Exact dimer ground states of a spin-½ chain with two dimers per cell

Each cell n ∈ ℤ has spins aₙ, bₙ, cₙ and dₙ of length ½ (ħ = 1), in that order. With Tₙ = aₙ + bₙ and Uₙ = cₙ + dₙ,

H = D + λV, D = Σₙ [0.5 Tₙ² + 0.5 Uₙ²], V = Σₙ [dₙ·Tₙ₊₁ + 2 cₙ·Tₙ + 2 aₙ·Uₙ + bₙ·Uₙ].

Singlets on these dimers have energy 0. Bracket the range −λ₋ ≤ λ ≤ λ₊ in which no state is lower.

Bounds are rounded outwards (lower ones down, upper ones up). Percentages come from the printed bounds.

If C is a spin, or a sum of spins, outside a dimer of total spin T, and has length at most ℓ, then −r T²/2 ≤ C·T ≤ ℓ T²/2, with r = 1 for ℓ = ½ and ℓ + 1 otherwise, the triplet being the worst case. H ≥ 0 as long as each dimer's term in D pays for its terms in λV.

For λ > 0, the terms of V, grouped by dimer, obey (dₙ₋₁ + cₙ)·Tₙ + cₙ·Tₙ ≥ −(2 + 1) Tₙ²/2 and (aₙ + bₙ)·Uₙ + aₙ·Uₙ ≥ −(2 + 1) Uₙ²/2, so λ₊ ≥ 1/3. H is also the sum of the translates of

0.5 T₂² + 0.5 U₂² + λ[d₁·T₂ + 2 c₂·T₂ + 2 a₂·U₂ + b₂·U₂],

which on d₁…d₂ first turns negative at |λ| = 0.3669 for total spin ½ and 0.5734 for 3/2 (and no sooner for any other), so λ₊ ≥ 0.366.

Any state with ⟨λV⟩ < 0 wins once |λ| > ⟨D⟩/|⟨V⟩|. Trial states that gained little or nothing are left out. As a product state that repeats every cell, couple a₁ with c₁ to a singlet, so that ⟨a₁·c₁⟩ = −3/4; likewise b₁ with d₁. Per cell this has ⟨D⟩ = 3/2 and ⟨V⟩ = −15/4, so λ₊ ≤ 2/5. The best state of a finite run, with singlets elsewhere, gives λ₊ ≤ 0.3905 on c₁…d₂ (total spin 0), 0.3890 on a₁…d₂ (0), 0.3860 on c₁…d₃ (0) and 0.3852 on a₁…d₃ (0). Matrix-product states of bond dimension χ give λ₊ ≤ 1.8415/4.8675 ≤ 0.3784 (χ = 4) and 1.7432/4.6779 ≤ 0.3727 (χ = 8). Sharing each term among its copies in a cluster, equally or optimally, gives these lower bounds on λ₊:

best cluster tried of each length | equal shares | optimized | short of 0.3727 by | time
d₁…d₂ | 0.3669 | 0.3669 | 1.6% | 0.03 s
d₁…a₃ | 0.3669 | 0.3669 | 1.6% | 0.02 s
b₁…d₂ | 0.319 | 0.3669 | 1.6% | 0.03 s
a₁…d₂ | 0.359 | 0.3670 | 1.5% | 0.06 s
d₁…d₃ | 0.3669 | 0.3709 | 0.48% | 0.1 s
d₁…a₄ | 0.3669 | 0.3709 | 0.48% | 0.2 s
b₁…d₃ | 0.3389 | 0.3709 | 0.48% | 0.9 s
a₁…d₃ | 0.3660 | 0.3710 | 0.46% | 6 s

So 0.371 ≤ λ₊ ≤ 0.3727. The lower bound comes from the row a₁…d₃, and the upper from the state with χ = 8, by separate certificates that are not printed.

For λ < 0, the terms of −V, grouped by dimer, obey −(dₙ₋₁ + cₙ)·Tₙ − cₙ·Tₙ ≥ −(1 + 1/2) Tₙ²/2 and −(aₙ + bₙ)·Uₙ − aₙ·Uₙ ≥ −(1 + 1/2) Uₙ²/2, so λ₋ ≥ 2/3.

As a product state that repeats every cell, point a₁, b₁, c₁, d₁ up. Per cell this has ⟨D⟩ = 2 and ⟨V⟩ = 3, so λ₋ ≤ 2/3. So λ₋ = 2/3 exactly.